Building the Kantorovich potential of three electrons on 8 sites of a kagome lattice

A finite lattice model has three electrons, at most one per site. Along two unit vectors at 60°, the sites are A (2,0), B (1,1), C (2,1), D (3,1), E (0,2), F (2,2), G (0,3), H (1,3):

    A
   B C D
  E   F
   G H

The gate-screened pair energy 120(1/r − 1/√(r² + 9)) is rounded to w = 82, 35, 27, 15 at squared distances r² = 1, 3, 4, 7. The mean occupations are ρ = A 0.2, B 0.6, C 0.7, D 0.2, E 0.3, F 0.5, G 0.2, H 0.3. A plan is a mixture of configurations (lists of occupied sites) with these means, and V is the least mean repulsion of any plan. No quantum state with these occupations has less.

The pair energies are
   B  C  D  E  F  G  H
A 82 82 35 27 27 15 15
B    82 27 82 35 35 27
C       82 35 82 27 35
D          15 82 15 27
E             27 82 35
F                35 82
G                   82

Given any potential u on the sites, call a configuration's repulsion minus its sum of u its net energy. If c is the lowest of the 56 net energies, averaging gives V ≥ c + Σ u_i ρ_i. Start from the Hartree potential Σ_{j≠i} w_ij ρ_j, rounded: u = A 143, B 136, C 149, D 137, E 123, F 140, G 113, H 117. The lowest is ADG, with c = 65 − 143 − 137 − 113 = −328, so V ≥ −328 + 406.5 = 78.5.

If every lowest configuration has at most k electrons in a set S, but ρ(S) > k, raising u on S by δ gains δ(ρ(S) − k), until a fuller configuration ties. Each step scans many sets for an S with a large gain. It lists the configurations that are lowest, then one that ties with them soonest and its present net energy.
1. S = C has ρ = 0.7 but gets none from ADG. CEH has 1 there, at 105 − 149 − 123 − 117 = −284, so δ = 44. Now u = (143, 136, 193, 137, 123, 140, 113, 117), c = −328, V ≥ 109.3.
2. S = BCF has ρ = 1.8 but gets at most 1 from ADG, CEH. CEF has 2 there, at 144 − 193 − 123 − 140 = −312, so δ = 16. Now u = (143, 152, 209, 137, 123, 156, 113, 117), c = −344, V ≥ 122.1.
3. S = BDFGH has ρ = 1.8 but gets 1 from CEF, CEH. AFG has 2 there, at 77 − 143 − 156 − 113 = −335, so δ = 9. Now u = (143, 161, 209, 146, 123, 165, 122, 126), c = −353, V ≥ 129.3.
4. S = ABCDF has ρ = 2.2 but gets at most 2 from AFG, CDG, CEF, CEH. BCF has 3 there, at 199 − 161 − 209 − 165 = −336, so δ = 17. Now u = (160, 178, 226, 163, 123, 182, 122, 126), c = −387, V ≥ 132.7.
5. S = ABEH has ρ = 1.4 but gets at most 1 from AFG, BCF, CDG, CEF. BCH has 2 there, at 144 − 178 − 226 − 126 = −386, so δ = 1. Now u = (161, 179, 226, 163, 124, 182, 122, 127), c = −388, V ≥ 133.1.
6. S = ABE has ρ = 1.1 but gets 1 from AFG, BCF, BCH, BDH, CEF. AEF has 2 there, at 81 − 161 − 124 − 182 = −386, so δ = 2. Now u = (163, 181, 226, 163, 126, 182, 122, 127), c = −390, V ≥ 133.3.
7. S = ACD has ρ = 1.1 but gets 1 from AEF, AFG, BCF, BCH, BDH, CEF. ACG has 2 there, at 124 − 163 − 226 − 122 = −387, so δ = 3. Now u = (166, 181, 229, 166, 126, 182, 122, 127), c = −393, V ≥ 133.6.
8. S = BEG has ρ = 1.1 but gets 1 from ACG, AEF, AFG, BCF, BCH, BDH, CDG, CEF. BDG has 2 there, at 77 − 181 − 166 − 122 = −392, so δ = 1. Now u = (166, 182, 229, 166, 127, 182, 123, 127), c = −394, V ≥ 133.7.

The lowest configurations can now be mixed into ρ, and such a plan attains the bound:
probability | configuration | repulsion | sum of u
0.3 | BCH | 82 + 27 + 35 = 144 | 538
0.2 | AEF | 27 + 27 + 27 = 81 | 475
0.2 | BCF | 82 + 35 + 82 = 199 | 593
0.1 | BDG | 27 + 35 + 15 = 77 | 471
0.1 | CDG | 82 + 27 + 15 = 124 | 518
0.1 | CEF | 35 + 82 + 27 = 144 | 538
Hence V = 0.3·144 + 0.2·81 + 0.2·199 + 0.1·77 + 0.1·124 + 0.1·144 = 133.7, which is 69.66 below the mean field, Σ_{i<j} w_ij ρ_i ρ_j = 203.36. Relative to that 69.66, the gap was 79% initially, 17% after step 2, 1.4% after step 4, 0.57% after step 6 and 0.14% after step 7.

Since c doesn't depend on ρ, the same u is a tangent bound for every other density:
charge moved | tangent bound | exact | an optimal plan
0.1 from C to F | 133.7 − 0.1·47 = 129 | 129 | 0.2 BCF + 0.2 BCH + 0.2 CEF + 0.1 AEF + 0.1 AFG + 0.1 BDG + 0.1 BDH
0.2 from B to C | 133.7 + 0.2·47 = 143.1 | 143.5 | 0.2 BCF + 0.2 BCH + 0.2 CDG + 0.2 CEF + 0.1 ACH + 0.1 AEF
0.2 from F to G | 133.7 − 0.2·59 = 121.9 | 122.3 | 0.3 BCH + 0.2 BDG + 0.2 CEF + 0.1 ACG + 0.1 AEF + 0.1 BCG
0.3 from E to H | 133.7 + 0.3·0 = 133.7 | 139.2 | 0.2 BCF + 0.2 BCH + 0.2 BDH + 0.2 CFG + 0.1 ACH + 0.1 AFH